Stretching zero-point energy of AuF₂⁻

Consider the 2 bonds of AuF₂⁻, leaving out all other motion: 1 and 2 are Au–F (1.992 Å, a = 1.88 Å⁻¹). With Δrᵢ a bond's extension and aᵢ its Morse parameter, let xᵢ = aᵢΔrᵢ ∈ ℝ, pᵢ = −i∂/∂xᵢ and yᵢ = 1 − exp(−xᵢ). Wilson's kinetic matrix and B3LYP/def2-TZVPPD force constants, rounded and without couplings under 0.4%, give symmetric matrices g and f. In cm⁻¹, H = p·gp + y·fy, with

p·gp = 3.44(p₁² + p₂²) − 0.6p₁p₂,
y·fy = 18400(y₁² + y₂²) + 790y₁y₂.

Bound its lowest eigenvalue E. All claims are about this model, not about experiment.

Bounds, including any figure marked "at least" or "at most", are rounded outwards (lower ones down, upper ones up); within lower bounds, ε and d·η/2 are rounded up, and the bonds' energies down. The percentages below come from the printed numbers.

Uncoupled, each bond would be a Morse oscillator with energy √(gᵢᵢfᵢᵢ) − gᵢᵢ/4, in all 2·250.7270 = 501.4540. Since |2gᵢⱼpᵢpⱼ| ≤ ε(gᵢᵢpᵢ² + gⱼⱼpⱼ²) for ε = |gᵢⱼ|/√(gᵢᵢgⱼⱼ), and likewise for f, paying for the cross terms leaves the shares (0.912, 0.912) of the gᵢᵢ and (0.978, 0.978) of the fᵢᵢ. So E ≥ 2·236.82 = 473.64, and with one quantum in bond 1 the next level is at least 942.57.

Completing a square with any vector field F(x) gives p·gp ≥ div F − F·g⁻¹F. Take F = N(y − η) for a matrix N with diagonal d, so that div F = Σdᵢ(1 − yᵢ), and put η = f⁻¹d/2. What remains is a quadratic form, and

E ≥ tr N − d·η/2 whenever f − Nᵀg⁻¹N ⪰ 0.

For N = diag(242.9, 242.9) that matrix has the pivots 1120, 10.1, and E ≥ 485.8 − 1.57. The choice N = √(gf) makes the matrix vanish. Its trace is half the sum of the harmonic frequencies 485.9, 519.0, which before their rounding is at least 502.4297. It has d = (251.21, 251.21) and η = (0.00668, 0.00668), whose unrounded values give d·η/2 ≤ 1.6789. A rounded version that passes the test exactly is N = [251.21, −8.28; −8.28, 251.21], which gives 500.741.

From above, take the product of exp(−bᵢ(1 − mᵢ)xᵢ + bᵢyᵢ), with b = (73.14, 73.14) and means ⟨y⟩ = m = (0.00669, 0.00669). Its energy is 249.918 (kinetic) + 249.889 (variances) + 1.682 (m·fm). Ritz's method multiplies it by polynomials in y. Each distance below is to the best opposite bound, 500.752610 or 500.752611, relative to the anharmonic correction 1.6789.

method | bound | distance | time
N diagonal | ≥ 484.23 | 984% | 20 ms
N full (4 entries) | ≥ 500.7508 | 0.11% | <1 ms
degree 0 (1 function) | ≤ 501.50 | 45% | 10 ms
degree 2 (6 functions) | ≤ 500.7571 | 0.27% | 20 ms
degree 4 (15 functions) | ≤ 500.752634 | 0.0014% | 10 ms
degree 6 (28 functions) | ≤ 500.752611 | 6.0×10⁻⁵% | 20 ms

Temple's inequality, with the variance 0.0001533 at degree 6 and the next level's bound 942.57, gives E ≥ 500.752610. That beats the full N. So 500.752610 ≤ E ≤ 500.752611 for AuF₂⁻, and the uncoupled value is too high by at least 0.70.

Relative to the diagonal, bonds 1 and 2 are coupled by −0.087 in g and 0.021 in f, and their y's have correlation −0.054 in the Ritz state. Ignoring it costs at most 17 from below (N diagonal) and at most 0.75 from above (a product).

Gaps and ratios use the printed bounds unless stated. Intermediate decimals and uncertified values are each rounded from full precision. The final lower bound is from Temple's inequality. The rounded N that is printed proves less.